Partition function of an Ising antiferromagnet on the Pappus graph

Spins σ = ±1 on sites a to r have H = −ΣJσσ′ over 27 bonds.
J = −1: ar, bc, bi, cn, de, dk, ef, fg, gl, hi, ho, ij, jk, jq, kl, mn, mr, op, pq, qr
J = −2: ab, af, cd, ep, gh, lm, no
Bound ln Z at kT = 2.

Bounds are rounded outwards (lower ones down, upper ones up), and the gaps between them come from the printed numbers.

As a trial state, keep only the tree ab, af, cd, cn, ep, fg, gh, gl, hi, jk, kl, lm, mn, mr, no, op, qr. Correlations multiply along it, with t₁ = tanh(1/2) = 0.4621 and t₂ = tanh(1) = 0.7616, so the other bonds' J⟨σσ⟩ are: ar via fglm, t₁³t₂²; bc via afglmn, t₁⁴t₂³; bi via afgh, t₁²t₂³; de via cnop, t₁²t₂³; dk via cnml, t₁³t₂²; ef via ponmlg, t₁⁴t₂³; ho via glmn, t₁²t₂³; ij via hglk, t₁⁴t₂; jq via klmr, t₁⁴t₂; pq via onmr, t₁⁴t₂. Gibbs–Bogoliubov adds (3t₁⁴t₂ + 2t₁³t₂² + 3t₁²t₂³ + 2t₁⁴t₂³)/T to 18 ln 2 + 7 ln cosh(1) + 10 ln cosh(1/2), so ln Z ≥ 16.985. Retuning the tree's correlations gives 18.056, with mn moving most, to −0.99.

If a random tree contains each bond with probability ρ, then H is the mean of tree models with couplings J/ρ, and convexity bounds ln Z from above. With the two trees
ab, af, ar, bc, cd, de, ep, gh, gl, hi, ij, kl, lm, mr, no, op, pq
ab, af, bi, cd, cn, dk, ef, ep, fg, gh, ho, jk, jq, lm, mn, no, qr
equally likely, ln Z ≤ 18 ln 2 + 17 ln cosh(1) ≤ 19.851. Weighting all spanning trees by Π|J| makes ρ = |J| times the effective resistance: it runs from about 0.57 on fg to about 0.76 on no. The unrounded values give 20.012.

Any n sites can hold Σρ ≤ n − 1, and within that limit the best ρ evens out |J|/ρ. The densest part is the whole graph, with Σ|J| = 34 for 17 tree bonds. So ln Z ≤ 18 ln 2 + 17 ln cosh(1) ≤ 19.851, whatever the signs.

Splitting Z by the relative signs of some spins merges them into one, which feels the sum of their fields. Each line bounds one branch's ln Z with its own best ρ, after any constant ΣJσσ′/T among the merged spins.
b = f: field −4a − c − e − g − i; 17 ln 2 + ln cosh(2) + 15 ln cosh(1) ≤ 19.6153
b = −f: field −c + e + g − i; 17 ln 2 + 5 ln cosh(1) + 10 ln cosh(19/20) + ln cosh(1/2) ≤ 18.0350
b = f = d: field −4a − 3c − 2e − g − i − k; 16 ln 2 + ln cosh(2) + ln cosh(3/2) + 13 ln cosh(27/26) ≤ 19.295
b = f = −d: field −4a + c − g − i + k; 16 ln 2 + ln cosh(2) + 4 ln cosh(1) + 10 ln cosh(9/10) ≤ 17.749
b = −f = d: field −3c + g − i − k; 16 ln 2 + ln cosh(3/2) + 4 ln cosh(1) + 6 ln cosh(11/12) + 3 ln cosh(5/6) + ln cosh(1/2) ≤ 16.972
b = −f = −d: field c + 2e + g − i + k; 16 ln 2 + 5 ln cosh(1) + 9 ln cosh(17/18) + ln cosh(1/2) ≤ 16.909
The table sums Z over these branches and those of further splits, giving each its own retuned tree for the lower bound. The spins are picked greedily for the upper bound, in an untimed search. Gaps are relative to ln Z − 18 ln 2, which by enumeration is 6.167.
spins merged | ln Z ≥ | ln Z ≤ | gap | time
bf | 18.256 | 19.803 | 25% | 0.2 s
bfd | 18.319 | 19.634 | 21% | 0.3 s
bfdl | 18.413 | 19.456 | 17% | 0.6 s
bfdln | 18.468 | 19.339 | 14% | 1 s
bfdlnh | 18.513 | 19.069 | 9.0% | 2 s
bfdlnhp | 18.562 | 18.986 | 6.9% | 3 s
bfdlnhpr | 18.605 | 18.781 | 2.9% | 3 s

Of 18 rings of 6 bonds, none is frustrated. Enumeration gives the levels −34 (×2), −28 (×10), −26 (×42), −24 (×38), … and ln Z = 18.644. Bethe's choice ρ = 1 gives 17.915, which the bounds already show to be too low. At other temperatures, without branching, ln Z is bounded as follows.
T | tree ≥ | exact | reweighted ≤
8 | 12.77 | 12.85 | 13.01
4 | 13.63 | 13.95 | 14.52
1 | 34.70 | 34.71 | 35.01
1/2 | 68.69 | 68.69 | 68.70